A wire with four sharp bends

A hard-walled strip of width 1 has mitred corners. Its centre line comes from infinity, turns 150° left at A, runs 4, turns 90° right at B, runs 1, turns 60° right at C, runs 1, turns 30° right at D, and goes on for ever. Bound the eigenvalues λₙ of −∇² below the continuum's edge π².

Bounds are rounded outwards (lower ones down, upper ones up), and the sector's radius is rounded down. Gaps and binding energies come from the printed numbers.

A 30° sector of radius 3.863 fits into the outer corner at A, out to the inner corner. The first zero of J₆ is below 9.937, so λ₁ ≤ (9.937/3.863)² ≤ 6.618, which is already below the edge.

Let the two leads start 1/4 beyond the first and last inner corners. Cut each lead off. A hard wall at the cut raises the levels. A Robin wall with the coefficient κ = √(t − ε), where t is that lead's threshold, can only lower any level that lies below the energy ε. With ε at the edge, finite elements (Lehmann–Goerisch from below, Ritz from above) bracket the count:

lead kept, in widths | Robin levels ≥ | hard levels ≤ | count | time
0 | 5.649, 8.853, 10.14 | 6.019, 8.999, 10.66 | 2 | 0.4 s
1/2 | 5.799, 8.895, 10.09 | 5.856, 8.952, 10.49 | 2 | 0.4 s
3/2 | 5.823, 8.918, 10.03 | 5.833, 8.928, 10.32 | 2 | 0.4 s

Putting ε at each level gives the lower bounds below, and trial tails that decay at the rate κ give the upper ones. Binding is the edge minus the upper bound.

n | κ | lower | upper | binding/edge | gap/binding
1 | 2.009 | 5.8247 | 5.8297 | 40.9% | 0.12%
2 | 0.9726 | 8.92268 | 8.92318 | 9.59% | 0.053%

So exactly two levels lie below the edge. By the same method, a lone bend has its lowest level in [9.8597, 9.8599] at 30°, [9.7195, 9.7199] at 60°, [9.1690, 9.1702] at 90° and [5.8233, 5.8309] at 150°. So by the upper bounds λ₁ binds 1.00 times as strongly as the sharpest bend alone. The table gives the trial probabilities (uncertified).

n | AB | BC | CD | both ends
1 | 50.0% | <0.1% | <0.1% | 50.0%
2 | 38.1% | 40.7% | 17.1% | 4.1%